Limits on short-range order in an alloy on the lattice of corner-sharing octahedra

The infinite lattice of corner-sharing octahedra consists of the integer points (x, y, z) with exactly one odd coordinate, with metric R² = x² + y² + z². A fraction θ of the sites hold solute atoms (n = 1), and the rest host atoms (n = 0). Each symmetry class of pairs has a mean P = ⟨nᵢnⱼ⟩ and a Warren–Cowley parameter α = (P − θ²)/(θ − θ²).

class | R² | example | pairs per site
1 | 2 | (1,0,0) to (0,1,0) | 4
2′ | 4 | (−1,0,0) to (1,0,0), ends share 4 class-1 neighbours | 1

Bound α₂′ from both sides, over all arrangements with (θ, α₁) = (1/3, 0.5), (2/5, 0.1), (1/3, −0.5), (1/3, −0.2) or (1/4, −0.15).

An inequality that holds in every state of a small cluster can be averaged over all the cluster's symmetry images. That makes it a linear constraint on the moments (θ, P₁, P₂′) in any configuration, periodic or not. Below, a, b, c, … are the values on a cluster's sites, in order, and brackets give the classes of their pairs. Coexisting domains of periodic structures attain any weighted mean of their moments.

For (1/3, 0.5), P = (1 + 2α)/9.
Trivially P₁ ≥ 0, so α₁ ≥ −1/2. Let I be solute atoms only where z ≡ 1 mod 2 (3-site cell, space group P4/mmm), with moments (1/3, 0, 1/3). Pure I attains it.
On the pair a (1,0,0), b (0,1,0) [in class 1], L₁ = ⟨b(1−a)⟩ = θ − P₁ ≥ 0.
P₁ = θ − L₁ ≤ 1/3, so α₁ ≤ 1. Let II be the pure host, with moments (0, 0, 0). Let III be the pure solute, with moments (1, 1, 1). The mixture (2/3) II + (1/3) III attains it.

Now fix α₁ = 0.5, so that P₁ = 2/9.
On the right triangle a (−1,0,0), b (1,0,0), c (0,1,0) [ac, bc in class 1; ab in 2′], the integer N = a+b−c has ⟨N⟩ = θ and ⟨N²⟩ = 3θ − 4P₁ + 2P₂′, so N(N−1) ≥ 0 gives L₂ = θ − 2P₁ + P₂′ ≥ 0.
P₂′ = 2P₁ + L₂ − θ ≥ 1/9, so α₂′ ≥ 0. Let IV be solute atoms only where x + y − z ≡ 1 mod 4 (6-site cell, space group R-3m), with moments (1/2, 1/4, 0). The mixture (4/9) II + (4/9) IV + (1/9) III attains it.
On (−1,0,0), (1,0,0) [in class 2′], L₃ = ⟨b(1−a)⟩ = θ − P₂′ ≥ 0.
P₂′ = θ − L₃ ≤ 1/3, so α₂′ ≤ 1. The mixture (4/9) II + (1/3) I + (2/9) III attains it. These bounds on α₂′ span 67% of a lone pair's range, −1/2 to 1.

For (2/5, 0.1), P = (4 + 6α)/25, so P₁ = 23/125.
Trivially P₂′ ≥ 0, so α₂′ ≥ −2/3. Let V be solute atoms only at (0,0,1), with periods (2,2,0), (2,0,2), (0,2,2) (6-site cell, space group I4/mmm), with moments (1/6, 0, 0). The mixture (9/125) II + (24/125) V + (92/125) IV attains it.
P₂′ = θ − L₃ ≤ 2/5, so α₂′ ≤ 1. The mixture (21/125) II + (81/125) I + (23/125) III attains it. These bounds on α₂′ span 100% of a lone pair's range, −2/3 to 1.

For (1/3, −0.5), P = (1 + 2α)/9, so P₁ = 0.
On the tetrahedron a (−1,0,0), b (1,0,0), c (0,1,0), d (0,0,1) [ac, ad, bc, bd, cd in 1; ab in 2′], N = a+b+c+d has ⟨N⟩ = 4θ and ⟨N²⟩ = 4θ + 10P₁ + 2P₂′, so (N−1)(N−2) ≥ 0 gives L₄ = 1 − 4θ + 5P₁ + P₂′ ≥ 0.
P₂′ = 4θ + L₄ − 1 − 5P₁ ≥ 1/3, so α₂′ ≥ 1. Pure I attains it.
P₂′ = θ − L₃ ≤ 1/3, so α₂′ ≤ 1. Pure I attains it. That forces α₂′ = 1.

For (1/3, −0.2), P = (1 + 2α)/9, so P₁ = 1/15.
On a (0,−1,0), b (−1,0,0), c (1,0,0), d (0,1,0), e (0,0,1) [ab, ac, ae, bd, be, cd, ce, de in 1; ad, bc in 2′], N = a+b+c+d+e has ⟨N⟩ = 5θ and ⟨N²⟩ = 5θ + 16P₁ + 4P₂′, so (N−1)(N−2) ≥ 0 gives L₅ = 1 − 5θ + 8P₁ + 2P₂′ ≥ 0.
P₂′ = (5θ + L₅ − 1 − 8P₁)/2 ≥ 1/15, so α₂′ ≥ −1/5. Let VI be solute atoms only at (0,0,1), (1,0,2), with periods (2,2,0), (2,0,2), (0,2,2) (6-site cell, space group Imma), with moments (1/3, 1/12, 0). The mixture (1/5) I + (4/5) VI attains it.
P₂′ = θ − L₃ ≤ 1/3, so α₂′ ≤ 1. The mixture (2/15) II + (4/5) I + (1/15) III attains it. These bounds on α₂′ span 80% of a lone pair's range, −1/2 to 1.

For (1/4, −0.15), P = (1 + 3α)/16, so P₁ = 11/320.
On the regular octahedron a (0,0,−1), b (0,−1,0), c (−1,0,0), d (1,0,0), e (0,1,0), f (0,0,1) [ab, ac, ad, ae, bc, bd, bf, ce, cf, de, df, ef in 1; af, be, cd in 2′], N = a+b+c+d+e+f has ⟨N⟩ = 6θ and ⟨N²⟩ = 6θ + 24P₁ + 6P₂′, so (N−1)(N−2) ≥ 0 gives L₆ = 1 − 6θ + 12P₁ + 3P₂′ ≥ 0.
P₂′ = (6θ + L₆ − 1 − 12P₁)/3 ≥ 7/240, so α₂′ ≥ −8/45. The mixture (1/2) V + (7/80) I + (33/80) VI attains it.
P₂′ = θ − L₃ ≤ 1/4, so α₂′ ≤ 1. The mixture (51/160) II + (207/320) I + (11/320) III attains it. These bounds on α₂′ span 88% of a lone pair's range, −1/3 to 1.

The searches whose results were kept took under 0.01 s, with candidate clusters and inequalities already listed.